The one-dimensional soft-Coulomb model of [He–H–He]²⁺

Three electrons on a continuous line repel by w(r) = 1/√(r² + 1), in atomic units. Fixed nuclei of charges 2, 1 and 2 at x = −4, 0 and 4 attract each with v(x) = −2/√((x + 4)² + 1) − 1/√(x² + 1) − 2/√((x − 4)² + 1). E is the lowest quartet. Nuclear repulsion is not included.

Bounds, including those on v, orbital energies and Onsager's cost, are rounded outwards (lower ones down, upper ones up). Gaps and the percentage recovered come from the printed numbers.

Cutting the line at ±12 with Neumann conditions can only lower E, and v ≥ −0.456 outside. With one, two or three electrons out there, their repulsion dropped and the rest bounded as below, the energy is at least −3.864 − 0.456 = −4.320, −2.004 − 2 × 0.456 = −2.916 or −3 × 0.456 = −1.368. So a lower bound for |x| < 12 holds on the whole line, up to −4.320.

At the nuclei, v(0) = −2/√17 − 1 − 2/√17 = −1.970 and v(4) = −2/√65 − 1/√17 − 2 = −2.491. Inside the cuts, orbitals 1 to 7 have energies of at least −2.004, −1.997, −1.678, −1.371, −1.187, −0.946, −0.762. Dropping w gives E ≥ −2.004 − 1.997 − 1.678 = −5.679.

Onsager: w is positive definite, so the three electrons with countercharges 0.9, 0.7 and 0.9 at −4, 0 and 4 have energy ≥ 0, self-terms included. In place of their repulsion, v becomes −1.1/√((x + 4)² + 1) − 0.3/√(x² + 1) − 1.1/√((x − 4)² + 1), at a cost of ½(3 + 0.9² + 0.7² + 0.9²)w(0) + 1.26w(4) + 0.81w(8) ≤ 2.962. The new levels inside the cuts give E ≥ −0.976 − 0.966 − 0.684 − 2.962 = −5.588, recovering 13% of w's effect (about 0.679).

A preliminary trial state gives E ≤ −4.99. Bazley's inequality w ≥ P[P(w + c)⁻¹P]⁻¹P − c holds for any projection P and shift c > 0. If P keeps the orbital products with energy under the cutoff −4.99 + 3c, all others stay at or above −4.99, and a finite matrix gives the bound. Projected singly, the pairs in the orbitals (1,2,3), even or odd under exchange, would trade means for harmonic means:
pair | number | ⟨w⟩ | 1/⟨1/(w + 0.02)⟩ − 0.02
(1,2) odd | 1 | 0.435 − 0.296 ≈ 0.139 | 0.134
(1,3) odd | 1 | 0.318 − 0.040 ≈ 0.278 | 0.245
(2,3) odd | 1 | 0.305 − 0.024 ≈ 0.281 | 0.239
First order is about −5.679 + 0.139 + 0.278 + 0.281 ≈ −4.981. The cutoff −4.93 keeps six quartets and gives −5.012. The best trial state's main configurations in the first eight orbitals have these uncertified weights.
orbitals | energy | in that matrix's lowest state | in the best trial state
(1,2,3) | −2.004 − 1.997 − 1.678 = −5.679 | 0.9892 | 0.9773
(1,3,4) | −2.004 − 1.678 − 1.371 = −5.053 | 0.0107 | 0.0119
(2,3,5) | −1.997 − 1.678 − 1.187 = −4.862 | left out | 0.0071
(1,2,7) | −2.004 − 1.997 − 0.762 = −4.763 | left out | 0.0009
(1,4,5) | −2.004 − 1.371 − 1.187 = −4.562 | left out | 0.0007
(1,3,6) | −2.004 − 1.678 − 0.946 = −4.628 | left out | 0.0004
(1,2,5) | −2.004 − 1.997 − 1.187 = −5.188 | 0.0001 | 0.0004
all others | – | under 0.0005 | 0.0013

Rayleigh–Ritz with walls at ±12 gives upper bounds, and gaps are relative to w's effect, 0.679.
c | cutoff | Neumann states | lower | upper | gap | time
0.02 | −4.93 | 6 | −5.012 | −4.988 | 3.5% | 30 ms
0.2 | −4.39 | 18 | −5.0018 | −4.9979 | 0.57% | 30 ms
0.5 | −3.49 | 73 | −5.00007 | −4.99950 | 0.084% | 40 ms
1 | −1.99 | 294 | −4.99976 | −4.99964 | 0.018% | 80 ms
2 | 1.01 | 1157 | −4.999690 | −4.999676 | 0.0021% | 0.94 s
With fewer states, Neumann cuts at ±6 give −5.069 inside but only −5.169 outside, and walls there give −4.934. Neumann cuts at ±8 give −5.001 inside and −4.640 outside, and walls there give −4.999. Altogether −4.999690 ≤ E ≤ −4.999676.

Moving the three nuclei gives:
spacings | nuclear repulsion | that plus E
3, 3 | 4w(3) + 4w(6) = 1.9225 | [−3.46420, −3.46408]
3.5, 3.5 | 4w(3.5) + 4w(7) = 1.6646 | [−3.50986, −3.50979]
4, 4 | 4w(4) + 4w(8) = 1.4662814 | [−3.533409, −3.533394]
4.5, 4.5 | 4w(4.5) + 4w(9) = 1.3094 | [−3.54651, −3.54644]
5.5, 5.5 | 4w(5.5) + 4w(11) = 1.0777 | [−3.56039, −3.56037]
The total falls at each step outwards.